12 + 6 + 1 unequal charges on the sphere S³ with the Coulomb repulsion 1/r

19 classical particles lie on the unit sphere in ℝ⁴: 12 of kind A with charge q = 1, 6 of kind B with charge q = 2 and 1 of kind C with charge q = 6. A pair at chord distance r has the energy qq′ times 1/r. Enclose the lowest total energy E₀.

Bounds are rounded outwards (lower ones down, upper ones up). Unless stated otherwise, gaps come from the printed bounds, and shares of the gap are rounded so that they add up.

With t = x·y = 1 − r²/2, two unit charges have f(t) = 1/(2 − 2t)^(1/2). The zonal polynomials of S³ are P₁ = t, P₂ = (4t² − 1)/3, P₃ = 2t³ − t, P₄ = (16t⁴ − 12t² + 1)/5, … By the addition theorem, Σ_ij z_i z_j P_k(t_ij) ≥ 0 for any weights z.

First take z = q. Then any h = Σ c_k P_k ≤ f with c₁, c₂, … ≥ 0 gives E₀ ≥ [900c₀ − 72h(1)]/2, as Σq = 30 and Σq² = 72. That is the Delsarte–Yudin problem for M = 25/2 ≈ 12.5 equal particles. If their low multipoles vanished, a particle's partners would have Σ t^j = M⟨t^j⟩ − 1, with the uniform average ⟨t^j⟩, that is −1, 2.125, −1, 0.5625, … The best h of degree m touches f at the nodes t of their Gauss or Radau rule, with weights w, and proves 36 Σ w f. The table uses the unrounded t and w.
m | t (w) | f(t) | lower bound
1 | −2/23 (11.5) | 0.6782 | 280.7
2 | −1 (2.02), 3/28 (9.48) | 0.5000, 0.7483 | 291.78
3 | −0.636 (4.26), 0.236 (7.24) | 0.5529, 0.8089 | 295.63

A single h touches f at the same t for all pairs, whatever their charges. Instead give pairs of the kinds a and b their own h_ab = c_ab + Σ G_k[a, b] P_k ≤ f. If the matrices G_k are positive semidefinite, each multipole term T_k = ½ Σ_ij q_i q_j G_k[a_i, a_j] P_k(t_ij) is nonnegative, and E is a constant plus Σ_pairs qq′(f − h_ab) + Σ T_k. A certificate of degree 3, checked in interval arithmetic, is
h_AA = 0.78816 + 0.4962 P₁ + 0.2961 P₂ + 0.1472 P₃
h_AB = 0.78543 + 0.4731 P₁ + 0.262 P₂ + 0.1121 P₃
h_AC = 0.76042 + 0.3863 P₁ + 0.1601 P₂ + 0.0346 P₃
h_BB = 0.78075 + 0.4511 P₁ + 0.2319 P₂ + 0.0878 P₃
h_BC = 0.75359 + 0.3683 P₁ + 0.1417 P₂ + 0.027 P₃
The lone C has no pair of its own, and G_k[C, C] = 0.3008, 0.0866, 0.0084. The G_k pass an exact positivity test, with determinants 5.9×10⁻¹⁰, 3.3×10⁻¹⁰, 3.3×10⁻⁸. The constant is qq′c_ab for each pair, less ½q² Σ_k G_k[a, a] for each particle:
E₀ ≥ 66 × 0.78816 + 144 × 0.78543 + 72 × 0.76042 + 60 × 0.78075 + 72 × 0.75359 − 6 × 0.9395 − 12 × 0.7708 − 18 × 0.3958 = 298.9632.

Semidefinite programs give the best certificates. The middle columns are the dual optimum's nearest shell with at least 0.05 partners, as t (partners), and are uncertified.
degree | A around A | A around B | A around C | B around B | B around C | lower bound | seconds
1 | 0.01 (11) | −0.025 (12) | −0.178 (12) | −0.061 (5) | −0.219 (6) | 281.6 | 0.06
2 | 0.255 (9.63) | 0.2 (9.35) | −0.05 (9.1) | 0.141 (4.14) | −0.125 (6) | 293.47 | 0.1
3 | 0.469 (7.04) | 0.379 (5.17) | −0.02 (11.39) | 0.277 (4.33) | −0.12 (4.45) | 298.98 | 0.2
4 | 0.532 (4.74) | 0.405 (6.01) | 0.105 (8.82) | 0.275 (3.3) | −0.037 (3.87) | 300.113 | 0.2
5 | 0.546 (4.32) | 0.415 (5.96) | 0.12 (8.12) | 0.272 (3.19) | −0.033 (4.15) | 300.278 | 0.2
9 | 0.54 (4.26) | 0.417 (6.18) | 0.119 (7.94) | 0.284 (2.85) | −0.031 (4.25) | 300.289 | 0.4
16 | 0.54 (4.26) | 0.417 (6.18) | 0.119 (7.94) | 0.284 (2.86) | −0.031 (4.25) | 300.289 | 0.6

The best of 800 numerical descents has its nearest pairs in these ranges (up to four in a row).
pairs | t (partners) | energy of all such pairs
A around A | 0.63 to 0.39 (4.67), 0.21 to 0.19 (0.83), 0.08 (0.17), −0.09 to −0.27 (2.83) | 53.360
A around B | 0.52 to 0.3 (4.83), 0.22 (0.17), −0.06 (0.33), −0.15 (0.33) | 105.177
A around C | 0.19 to 0.08 (8), −0.56 to −0.61 (3), −0.8 (1) | 49.783
B around B | 0.32 to 0.22 (3.67), −0.5 (0.67), −0.59 (0.67) | 45.814
B around C | −0.005 to −0.02 (3), −0.09 (1), −0.73 (2) | 46.371
So 300.289 ≤ E₀ ≤ 300.505. Relative to the correlation energy (the 50.91 saved over random positions), the gap is 9.6% with a single h of degree 3, and with matrices 37% at degree 1, 14% at 2, 3.0% at 3, 0.77% at 4, 0.45% at 5, 0.42% at 9 and 0.42% at 16.

From unrounded values, the last gap comes from f − h on AB pairs (30%), f − h on AA pairs (25%), T₅ (13%), T₆ (8%) and other terms, each no larger (24% in all). In the degree-16 certificate, the top eigenvectors of G₁, G₂, …, times the charges, weight a C 4.42, 2.62, 0.66, −1.01, −1.71 times as much as an A, against the charge ratio 6.